The order of the low levels of Li₂H₂⁶⁺ (line, R = 0.8 bohr)

Two electrons move in the continuum around fixed nuclei: Li(1), H(1), Li(2) and H(2) lie on a line in that order, with spacing R, where R = 0.8. In atomic units Ĥ = h₁ + h₂ + 1/r₁₂, with h = −∇²/2 − 3/r_Li(1) − 1/r_H(1) − 3/r_Li(2) − 1/r_H(2). Energies omit the nuclear repulsion, 3·3/0.8 + 1/1.6 + 9/1.6 + 3/2.4 = 18.75. The point group is C∞v, of whose rotations about the z axis only multiples of 45° are used to sort the states. Levels are numbered 1¹Σ⁺, 2¹Σ⁺, … in each sector. How much of their order can be proved?

Bounds are rounded outwards (lower ones down, upper ones up). Gaps come from the printed numbers.

The states of h below −2.03 are counted by the eigenvalues above 1 of its Birman–Schwinger kernel. Expanding that in 1540 Sturmians, with a bound on the rest, shows that eigenvalue number 19 is at most 0.975, so there are only 18: 8×σ + 4×π + δ. Gaussian orbitals |i⟩ approximate those, and 3×π + 5×σ + δ more allow for correlation. Bounds on their residuals prove h ≥ Σ eᵢ|i⟩⟨i| − 2.03(1 − P), where P projects on all 31. These are the main ones used below, with their radius about the centre of charge, their mean inverse distance from each kind of centre (which shows where they sit) and their e:

orbital | √⟨r²⟩ | ⟨1/r_Li(1)⟩ | ⟨1/r_H(1)⟩ | ⟨1/r_Li(2)⟩ | ⟨1/r_H(2)⟩ | e
1σ | 0.782 | 0.94 | 1.47 | 2.63 | 1.05 | −9.008
2σ | 1.04 | 2.64 | 1.30 | 1.14 | 0.61 | −8.041
3σ | 1.14 | 1.17 | 1.48 | 1.18 | 1.10 | −5.010
1π | 1.22 | 0.78 | 1.01 | 0.96 | 0.66 | −4.501
4σ | 1.6 | 0.62 | 0.74 | 1.19 | 0.96 | −3.878

Without repulsion a configuration has its bare energy, the sum of its e. A state with an electron outside P is only known to lie above −9.008 − 2.03 = −11.038, a ceiling on every bound from these orbitals. Bazley's projection restores part of the repulsion: by Cauchy–Schwarz, 1/r₁₂ is at least the operator that is (Q r₁₂ Q)⁻¹ on a set Q of configurations and 0 elsewhere, so that replacement lowers every level. Here Q holds all 961 products, and the true Ĥ in the same space gives upper bounds (12 s). Each gap is relative to the level's distance below the one-electron ion at −9.006.

level | leading configuration (uncertified) | its bare energy | lower | upper | gap
1¹Σ⁺ | (1σ)² 77% | −9.008 − 9.008 = −18.016 | −16.776 | −16.725 | 0.66%
1³Σ⁺ | 1σ 2σ over 99% | −9.008 − 8.041 = −17.049 | −16.358 | −16.343 | 0.20%
2¹Σ⁺ | 1σ 2σ 74% | −9.008 − 8.041 = −17.049 | −15.762 | −15.639 | 1.9%
3¹Σ⁺ | (2σ)² 89% | −8.041 − 8.041 = −16.082 | −14.643 | −14.509 | 2.4%
2³Σ⁺ | 1σ 3σ 98% | −9.008 − 5.010 = −14.018 | −13.143 | −13.116 | 0.66%
4¹Σ⁺ | 1σ 3σ 95% | −9.008 − 5.010 = −14.018 | −12.897 | −12.813 | 2.2%
1³Π | 1σ 1π 98% | −9.008 − 4.501 = −13.509 | −12.722 | −12.707 | 0.41%
1¹Π | 1σ 1π 95% | −9.008 − 4.501 = −13.509 | −12.622 | −12.588 | 0.95%
3³Σ⁺ | 2σ 3σ 78% | −8.041 − 5.010 = −13.051 | −12.303 | −12.276 | 0.83%
5¹Σ⁺ | 1σ 4σ 44% | −9.008 − 3.878 = −12.886 | −12.162 | −12.104 | 1.9%
4³Σ⁺ | 1σ 4σ 77% | −9.008 − 3.878 = −12.886 | −12.152 | −12.131 | 0.67%

The same calculation puts every other level at −11.997 or above, so exactly 5·1 + 1·2 + 4·3 + 1·6 = 25 states lie lower, counting each level's spin and spatial degeneracy. The proved order is 1¹Σ⁺ < 1³Σ⁺ < 2¹Σ⁺ < 3¹Σ⁺ < 2³Σ⁺ < 4¹Σ⁺ < 1³Π < 1¹Π < 3³Σ⁺ < {5¹Σ⁺, 4³Σ⁺}, with overlapping enclosures in braces.

Separate Temple–Lehmann bounds with correlated Gaussians narrow 1¹Σ⁺ to [−16.729391, −16.728880], 1³Σ⁺ to [−16.3445356, −16.3444772] and 1³Π to [−12.71138, −12.70871].

Where one configuration makes up at least half of both a triplet and a singlet of the same symmetry, the best of these enclosures test Hund's rule. The means are those of the pure configuration in each spin:

configuration | levels | ⟨r₁₂⟩ | ⟨1/r₁₂⟩ | singlet − triplet | lower level
1σ 2σ | 1³Σ⁺, 2¹Σ⁺ | 1.56, 1.10 | 0.707, 1.35 | [0.5824772, 0.7055356] | triplet
1σ 3σ | 2³Σ⁺, 4¹Σ⁺ | 1.28, 1.15 | 0.925, 1.26 | [0.219, 0.330] | triplet
1σ 1π | 1³Π, 1¹Π | 1.40, 1.27 | 0.837, 1.01 | [0.08671, 0.12338] | triplet